Do 3pσ and 3dσ cross in SiF²²⁺?

An electron in ℝ³ has H = −½Δ − 14/r_A − 9/r_B in atomic units, with A and B fixed R apart. In ξ = (r_A+r_B)/R and η = (r_B−r_A)/R, the level 3pσ has axial angular momentum m = 0, one node in ξ and one node in η, and 3dσ has m = 0, no node in ξ and 2 nodes in η (the names are those of the united atom). Are their energies E(R) ever equal?

Bounds are rounded outwards (lower ones down, upper ones up). The column "apart by at least" and the percentage come from the printed bounds.

3pσ starts from charge 23's 3p as −529/18 − 329.2R². 2sσ and 3pσ never cross, so at large R they end at −49/2 (n = 2 on A) and −98/9 (n = 3 on A), 3pσ with parabolic numbers n₁ = 1, n₂ = 1. There it is about −98/9 − 9/R.
3dσ starts from charge 23's 3d as −529/18 − (2116/45)R². 1sσ, 2pσ and 3dσ never cross, so at large R they end at −98 (n = 1 on A), −81/2 (n = 1 on B) and −49/2 (n = 2 on A), 3dσ with parabolic numbers n₁ = 0, n₂ = 1. There it is about −49/2 − 9/R − 27/(14R²).
These series put 3pσ lower at small R and 3dσ lower at large R.

With E = −2p²/R², 2r_Ar_B(H−E) is the sum of X = −∂(ξ²−1)∂ + p²(ξ²−1) − 23Rξ on ξ > 1 and Y = −∂(1−η²)∂ + p²(1−η²) − 5Rη on |η| < 1. 3pσ pairs X's second eigenvalue α with Y's second β, and 3dσ the lowest with the third. As α + β grows with p and vanishes at the level, a level is above a trial energy exactly when its α + β > 0 there. On Laguerre and Legendre series, X and Y are diagonal plus a sum of squares. Dropping the squares beyond a cut gives exact floors under α and β, and zeroing the coefficients beyond it gives ceilings.
At R = 0.2 and p = 0.81, 3pσ has α ≤ −2.43 and β ≤ 2.38, so α + β ≤ −0.05; 3dσ has α ≥ −6.2 and β ≥ 6.3, so α + β ≥ 0.1. So 3pσ < −2(0.81/0.2)² < 3dσ.
At R = 0.3 and p = 1.25, 3pσ has α ≥ −2.3 and β ≥ 2.9, so α + β ≥ 0.6; 3dσ has α ≤ −6.92 and β ≤ 6.81, so α + β ≤ −0.11. So 3dσ < −2(1.25/0.3)² < 3pσ.
Hence they cross between 0.2 and 0.3. At 0.3, cuts at N Laguerre and L Legendre terms give:
N | L | 3dσ | 3pσ | apart by at least | time
3 | 4 | [−39.8, −35.3] | [−31.9, −31.7] | 3.4 | 9 ms
3 | 6 | [−35.50, −35.49] | [−31.80, −31.78] | 3.69 | 9 ms

Bisecting [0.2, 0.3], with cuts that enclose each level to 1/30 of their difference before rounding:
R | 3pσ | 3dσ | lower | N, L (each the larger of the two levels')
0.25 | [−32.63, −32.61] | [−33.47, −33.43] | 3dσ | 3, 5
0.22 | [−33.00, −32.98] | [−32.39, −32.37] | 3pσ | 3, 5
0.24 | [−32.77, −32.75] | [−33.07, −33.06] | 3dσ | 3, 6
0.23 | [−32.89, −32.88] | [−32.72, −32.70] | 3pσ | 4, 6
0.235 | [−32.826, −32.823] | [−32.885, −32.884] | 3dσ | 4, 6
0.232 | [−32.863, −32.860] | [−32.781, −32.778] | 3pσ | 4, 6
0.234 | [−32.837, −32.836] | [−32.849, −32.848] | 3dσ | 5, 7
0.233 | [−32.849, −32.848] | [−32.815, −32.813] | 3pσ | 4, 6
0.2335 | [−32.843, −32.842] | [−32.832, −32.831] | 3pσ | 5, 7
A crossing lies in [0.2335, 0.234], a range of 0.21%. The product RE falls as R grows, by the virial theorem, so the energy there is between 0.234×(−32.837)/0.2335 ≥ −32.91 and 0.2335×(−32.842)/0.234 ≤ −32.77, using long cuts for 3pσ's floor at 0.234 and its ceiling at 0.2335.

There, uncertified, 3pσ has kinetic energy 30.0, ⟨ξ⟩ = 2.32 and ⟨η⟩ = −0.25 in its eigenfunctions of X and Y, and 3dσ has 41.1, 2.41 and −0.05, so the slopes differ by 11.1/0.234 ≈ 47. Both have m = 0, yet the non-crossing rule fails, because α is a further conserved quantity: about −2.52 for 3pσ and −6.46 for 3dσ.

Since RE falls, on a stretch [x, y] the difference 3pσ − 3dσ is at least (y × 3pσ's floor at y − x × 3dσ's ceiling at x)/y:
on [0.43, 0.6], (0.43×40 − 0.6×27)/0.6 ≥ 1.66;
on [0.356, 0.43], (0.356×37 − 0.43×30)/0.43 ≥ 0.632;
on [0.317, 0.356], (0.317×36.2 − 0.356×30.8)/0.356 ≥ 1.43;
on [0.3, 0.317], (0.3×35.4 − 0.317×31.5)/0.317 ≥ 2.00.
That excludes a crossing from 0.3 to 0.6.